A strict-correlation bound on the ground state of four electrons hopping on 7 sites of a honeycomb lattice

A finite lattice model has four spin-½ electrons, at most two per site. Along two unit vectors at 60°, the sites are A (3,0), B (4,0), C (1,1), D (2,1), E (0,2), F (2,2), G (0,3):

      A B
   C D
  E   F
   G

The softened Coulomb pair energy 300/√(r² + 4) is rounded to w = 134, 113, 106, 90, 83, 75, 73 at squared distances r² = 1, 3, 4, 7, 9, 12, 13. A pair on one site has w = 150. An attraction −w to F (−150 on the site itself) gives the rounded site energies v = A −113, B −106, C −113, D −134, E −106, F −150, G −113. With n_i counting the particles on site i, the Hamiltonian is Ĥ = T + Σ v_i n_i + W, where W is the total repulsion and T hops with amplitude −t = −15 along the bonds AB, AD, CD, CE, DF, EG. E₀ is its lowest eigenvalue.

Bounds are rounded outwards (lower ones down, upper ones up). Gaps come from the printed numbers.

The pair energies are
    A   B   C   D   E   F   G
A 150 134 113 134  90 113  83
B     150  90 113  75 106  73
C         150 134 134 113 113
D             150 113 134 106
E                 150 106 134
F                     150 113
G                         150

Upper bounds. Without hopping, the best configuration (list of occupied sites) is BCFG, with repulsion 90 + 106 + 73 + 113 + 113 + 113 = 608 and site energy −482, so E₀ ≤ 126. A trial vector from diagonalizing 441 states of least |S_z| gives E₀ ≤ 78.31, with ⟨n⟩ = A 0.27, B 0.88, C 0.33, D 0.35, E 0.64, F 0.70, G 0.83. Gaps are relative to the 47.69 that hopping gains.

Lower bounds. For any potential u, Ĥ = (T + Σ (v_i + u_i) n_i) + (W − Σ u_i n_i). The first part describes free fermions, and is at least the sum of its lowest filled levels, which are rounded down here. The second is classical, and is at least its minimum over the 161 configurations.
1. Take u = 0. The filled levels sum to −2·162.29 − 2·138.94 = −602.46. The classical minimum is 580, at BBEG. So E₀ ≥ −22.46 (gap 211%).
2. Take u = −v, which leaves bare hopping. The filled levels sum to −2·29.55 − 2·19.29 = −97.68. The classical minimum is 608 − 482 = 126, at BCFG. So E₀ ≥ 28.32 (gap 105%).
3. Take the mean field of the trial occupations, Σ_{j≠i} w_ij ⟨n_j⟩ + 75⟨n_i⟩, rounded and shifted: u = (74, 0, 86, 106, 53, 68, 34). The filled levels sum to −2·109.36 − 2·87.01 = −392.74. The classical minimum is 683 − 300 = 383, at ACDG. So E₀ ≥ −9.74 (gap 185%).
4. Maximize over u, which is Kohn–Sham theory with the strictly correlated functional, and round: u = (35, 0, 27, 60, 18, 45, 12). The filled levels sum to −2·117.31 − 2·113.26 = −461.14. The classical minimum is 589 − 65 = 524, at ABEG (tied with BCFG, BDEF and BDEG). So E₀ ≥ 62.86 (gap 32%).

Before u is rounded, mixtures of the free ground states and of the classical minima share one density, A 0.34, B 1.00, C 0.34, D 0.32, E 0.66, F 0.50, G 0.84 (uncertified). The determinant of the filled levels is itself a trial state, with energy at most 92.4. The gap of 15.45 has two sources: the trial vector lies 5.34 above step 4's sum of levels and 10.11 above its classical minimum. Eight of the vector's likeliest configurations are
configuration | repulsion W | Σu | W − Σu above its minimum | probability
BEFG | 75 + 106 + 73 + 106 + 134 + 113 = 607 | 75 | 8 | 0.137
BCFG | 90 + 106 + 73 + 113 + 113 + 113 = 608 | 84 | 0 | 0.135
BDEG | 113 + 75 + 73 + 113 + 106 + 134 = 614 | 90 | 0 | 0.064
BDFG | 113 + 106 + 73 + 134 + 106 + 113 = 645 | 117 | 4 | 0.062
BCEF | 90 + 75 + 106 + 134 + 113 + 106 = 624 | 90 | 10 | 0.055
BEEF | 75 + 75 + 106 + 150 + 106 + 106 = 618 | 81 | 13 | 0.048
ABEG | 134 + 90 + 83 + 75 + 73 + 134 = 589 | 65 | 0 | 0.037
BCDG | 90 + 113 + 73 + 134 + 113 + 106 = 629 | 99 | 6 | 0.037

Changing the hopping, with u optimized anew and each gap relative to that hopping's gain:
t | E₀ ≥, with u = 0 | E₀ ≥, best u | E₀ ≤ | gap
3 | 10.3 | 119.93 | 123.14 | 112%
8 | 0.7 | 99.25 | 108.78 | 55%
15 | −22.5 | 62.86 | 78.31 | 32%
30 | −97.7 | −22.24 | −3.58 | 14%
80 | −414.2 | −335.13 | −312.93 | 5.1%
300 | −1843.3 | −1760.37 | −1735.99 | 1.3%